An electron and a repulsive charge in a spherical cavity with a harmonic potential and a Neumann wall: local-energy bounds

In effective atomic units, H = −½∇² + 1/r + 0.00125r² acts in the 3D continuum region r < 10, with ∂ψ/∂r = 0 at r = 10. Bound E, the second level with ℓ = 3, from both sides. Levels are counted within that sector.

Bounds, including intermediate ones, are rounded outwards (lower ones down, upper ones up). Gaps and shortfalls come from the printed numbers.

Since 1/r + 0.00125r² ≥ 0.203, and the second level without it is at least 0.3684, E ≥ 0.5714.

Put r = 10x and write the radial function as r³ f(x). On 0 < x < 1,
  Hf = [−x f″ − 8f′ + (20 + 25x³)f]/(200x).
The boundary condition is f′(1) = −3f(1). Any such f with one simple node and a bounded local energy e = Hf/f is the second eigenfunction of H − e, with eigenvalue 0, so E lies between the extremes of e. The node is put at x = 9/11. For e to stay finite, f needs f′(0) = (5/2)f(0) (the cusp) and f″(9/11) = −(88/9)f′(9/11).

The simplest choice is f = 31590 + 78975x − 425631x² + 481481x³ − 167343x⁴ = (9 − 11x)(3510 + 13065x − 31324x² + 15213x³). Then e = (1026762 − 1295852x + 392010x² + 326625x³ − 783100x⁴ + 380325x⁵)/(702000 + 2613000x − 6264800x² + 3042600x³), which is least at x = 1 and greatest at x = 0, so 0.503 ≤ E ≤ 1.463.

Degree 8 allows:
  f = (9 − 11x)(162 + 603x + 117x² − 1826x³ − 2844x⁴ + 8840x⁵ − 6685x⁶ + 1665x⁷) = 1458 + 3645x − 5580x² − 17721x³ − 5510x⁴ + 110844x⁵ − 157405x⁶ + 88520x⁷ − 18315x⁸,
  f′ = 3645 − 11160x − 53163x² − 22040x³ + 554220x⁴ − 944430x⁵ + 619640x⁶ − 146520x⁷,
  f″ = −11160 − 106326x − 66120x² + 2216880x³ − 4722150x⁴ + 3717840x⁵ − 1025640x⁶,
  200x·Hf = 173340x + 420030x² − 75530x³ − 6669715x⁴ + 14354970x⁵ − 12266085x⁶ + 3830450x⁷ + 2404800x⁸ − 3935125x⁹ + 2213000x¹⁰ − 457875x¹¹,
  e = (3852 + 14042x + 15484x² − 129291x³ + 160977x⁴ − 75830x⁵ − 7560x⁶ + 44200x⁷ − 33425x⁸ + 8325x⁹)/(6480 + 24120x + 4680x² − 73040x³ − 113760x⁴ + 353600x⁵ − 267400x⁶ + 66600x⁷).
Expand both polynomials in x^j(1 − x)^(9 − j):
j | numerator | denominator | ratio
0 | 3852 | 6480 | 0.5944
1 | 48710 | 82440 | 0.5909
2 | 266492 | 430920 | 0.6184
3 | 695841 | 1179400 | 0.5900
4 | 982099 | 1713480 | 0.5732
5 | 799922 | 1357880 | 0.5891
6 | 364930 | 607440 | 0.6008
7 | 93957 | 159720 | 0.5883
8 | 13506 | 22400 | 0.6029
9 | 774 | 1280 | 0.6047
The denominators are positive, so f has no other zero and e is a weighted mean of the ratios. Rows 4 and 2, rounded outwards, prove 0.5731 ≤ E ≤ 0.6185. Subdivision sharpens that to 0.5878 ≤ E ≤ 0.6047, with e least near x = 0.53.

The next level in the sector is Δ ≈ 0.370 higher. Polynomials that share a numerical solution's node, near x = 0.8156, are fitted to flatten e about its energy. Checked exactly, they give:
degree | lower | upper | gap/Δ | seconds
6 | 0.546 | 0.643 | 0.26 | 0.01
8 | 0.5891 | 0.5946 | 0.015 | 0.02
10 | 0.59176 | 0.59198 | 5.9e-4 | 0.03
12 | 0.5918638 | 0.5918723 | 2.3e-5 | 0.04
15 | 0.59186790 | 0.59186813 | 6.2e-7 | 0.06

At E ≈ 0.5919 the eigenfunction's series begins 1 + 2.5x − 3.80x² − 12.4x³ + 5.15x⁴ + 27.2x⁵, and f/1458 begins 1 + 2.5x − 3.83x² − 12.2x³ − 3.78x⁴ + 76.0x⁵. The printed f of degree 8 has ⟨r⟩ ≈ 6.521, against 6.531 for the eigenfunction (both uncertified). Its bounds are 0.046 Δ apart, while its mean energy is only 7.6e-5 Δ below E (from unrounded values). With the node held at 9/11, the fit of degree 15 gives only 0.588 ≤ E ≤ 0.605, a gap of 0.046 Δ. The comparison bound falls short of the best upper bound by 0.055 Δ (potential's minimum).

Local-energy bounds on the lowest level at four values of ℓ:
ℓ | lower | upper
0 | 0.21749 | 0.21750
1 | 0.23555 | 0.23556
2 | 0.26853 | 0.26854
3 | 0.31436 | 0.31437
So E lies above the lowest levels of ℓ = 0, 1, 2 and 3.